Barta bounds for the 2pπ level of NBe¹⁰⁺ at R = 1

An electron in ℝ³ has H = −½Δ − 7/r_A − 4/r_B in atomic units, with A and B fixed 1 apart. With ξ = r_A+r_B and η = r_B−r_A, 2pπ is ρe^(iφ)f(ξ)g(η), in cylindrical ρ and φ, where f has no node and g has no node. We enclose its energy E without any integral.

Bounds are rounded outwards (lower ones down, upper ones up). Gaps come from the printed bounds.

The atomic ψ = ρe^(iφ)exp(−(7/2)r_A) has Hψ/ψ = −49/8 − 4/r_B, which has no floor. With both cusps, ρe^(iφ)exp(−(7/2)r_A − 2r_B) has Hψ/ψ = −65/8 − 7cos θ, where AB subtends θ at the electron, so −121/8 ≤ E ≤ −9/8.

For E = −2p², 2r_Ar_B(H−E) acts on fg as the sum of
X = −(ξ²−1)∂² − 4ξ∂ + p²(ξ²−1) − 11ξ and Y = −(1−η²)∂² + 4η∂ + p²(1−η²) − 3η.
X's lowest eigenvalue α and Y's lowest β grow with p and cancel at 2pπ, so α + β ≥ 0 at some p proves E ≥ −2p². By Barta's inequality they lie within the ranges of Xf/f and Yg/g for positive trial functions.

From below, take p = 2.235, t = (ξ−1)/(ξ+1) in [0,1), and f = (ξ+1)^(0.47) e^(−2.235ξ)h(t). Then Xf/f has the term (4.47×2.47 − 11)ξ ≥ 0.0409, and the rest is −3.0409 − 0.6909t − [t(1−t)²h″ + (2 − 10t − 0.94t²)h′]/h. Put h = exp(∫v dt) with v = 0.07. That makes the rest
−3.1809 + 0.0042t + 0.0756t² − 0.0049t³,
which runs from −3.1809 at t = 0 to −3.1060 at 1. Adding the ξ term's 0.0409, α ≥ −3.140.
Put g = exp(∫v dη) with v = 0.99 + 0.81η − 0.26η². Then Yg/g = 4.9952 − 3η − 4.9952η² − (1−η²)(1.7901 + 1.0838η + 0.1413η² − 0.4212η³ + 0.0676η⁴) + 4η(0.99 + 0.81η − 0.26η²)
= 3.2051 − 0.1238η − 0.1064η² + 0.465η³ + 0.0737η⁴ − 0.4212η⁵ + 0.0676η⁶,
whose turning and end values are 3.3200 at η = −1, 3.1763 at −0.72, 3.2229 at −0.25, 3.1659 at 0.43, 3.1862 at 0.82 and 3.1600 at 1. So β ≥ 3.160, α + β ≥ 0.02, and E ≥ −2(2.235)² ≥ −9.991. Here and below, coefficients are shown rounded, but each step and value uses the exact ones.

From above, take p = 2.222, and f = (ξ+1)^(0.47) e^(−2.222ξ)h(t). Then Xf/f has the term (4.444×2.47 − 11)ξ ≤ −0.02332, and the rest is −3.0287 − 0.6909t − [t(1−t)²h″ + (2 − 9.948t − 0.94t²)h′]/h. Put h = exp(∫v dt) with v = 0.06. That makes the rest
−3.1487 − 0.0976t + 0.0636t² − 0.0036t³,
whose turning and end values are −3.1487 at t = 0, −3.1880 at 0.83 and −3.1863 at 1. Adding the ξ term's −0.02332, α ≤ −3.172.
Put g = exp(∫v dη) with v = 1 + 0.78η − 0.26η². Then Yg/g = 4.9373 − 3η − 4.9373η² − (1−η²)(1.78 + 1.04η + 0.0884η² − 0.4056η³ + 0.0676η⁴) + 4η(1 + 0.78η − 0.26η²)
= 3.1573 − 0.04η − 0.1257η² + 0.4056η³ + 0.0208η⁴ − 0.4056η⁵ + 0.0676η⁶,
whose turning and end values are 3.1600 at η = −1, 3.0595 at −0.78, 3.1596 at −0.11, 3.1436 at 0.36, 3.1517 at 0.69 and 3.0800 at 1. So β ≤ 3.160, α + β ≤ −0.012, and E ≤ −2(2.222)² ≤ −9.874.

At p = 2.235, α's floor −3.140 becomes −3.70 without the coefficient 0.07. At p = 2.235, β's floor 3.160 becomes −0.80 without the coefficient 0.99, −0.08 without the coefficient 0.81 and 2.28 without the coefficient −0.26. Without (ξ+1)^(0.47), Xf/f would fall like −2.06ξ and give no bound.

Tuning p and the polynomials in the two exponents, of the listed degrees in t and η, gives these bounds on E. It starts from a fit to the finite-difference results below. The slack is how far the floors lie under α and β at the true p.
degrees | lower | upper | gap/(−E) | slack under α, β | time
0, 0 | −22.2 | −7.9 | 144% | 0.6, 6 | 2 ms
0, 1 | −15.2 | −9.4 | 58% | 0.6, 3 | 20 ms
1, 2 | −10.17 | −9.80 | 3.7% | 0.0007, 0.2 | 60 ms
1, 3 | −9.943 | −9.908 | 0.35% | 0.0007, 0.02 | 60 ms
2, 4 | −9.933 | −9.917 | 0.16% | 4×10⁻⁵, 0.006 | 60 ms
3, 6 | −9.92705 | −9.92672 | 0.0033% | <10⁻⁶, 0.0002 | 80 ms
4, 8 | −9.926880 | −9.926818 | 0.00062% | <10⁻⁶, 3×10⁻⁵ | 90 ms

Finite differences, uncertified, give E ≈ −9.92685 and α = −β ≈ −3.161. At degree 3, the best Yg/g touches its floor at −0.72 (weight 0.08), 0.40 (weight 0.76) and 1.00 (weight 0.16), the weights being the Lagrange multipliers of the search for the highest floor. As a distribution these have ⟨η⟩ = 0.41 and ⟨η²⟩ = 0.32, against the true 0.40 and 0.32.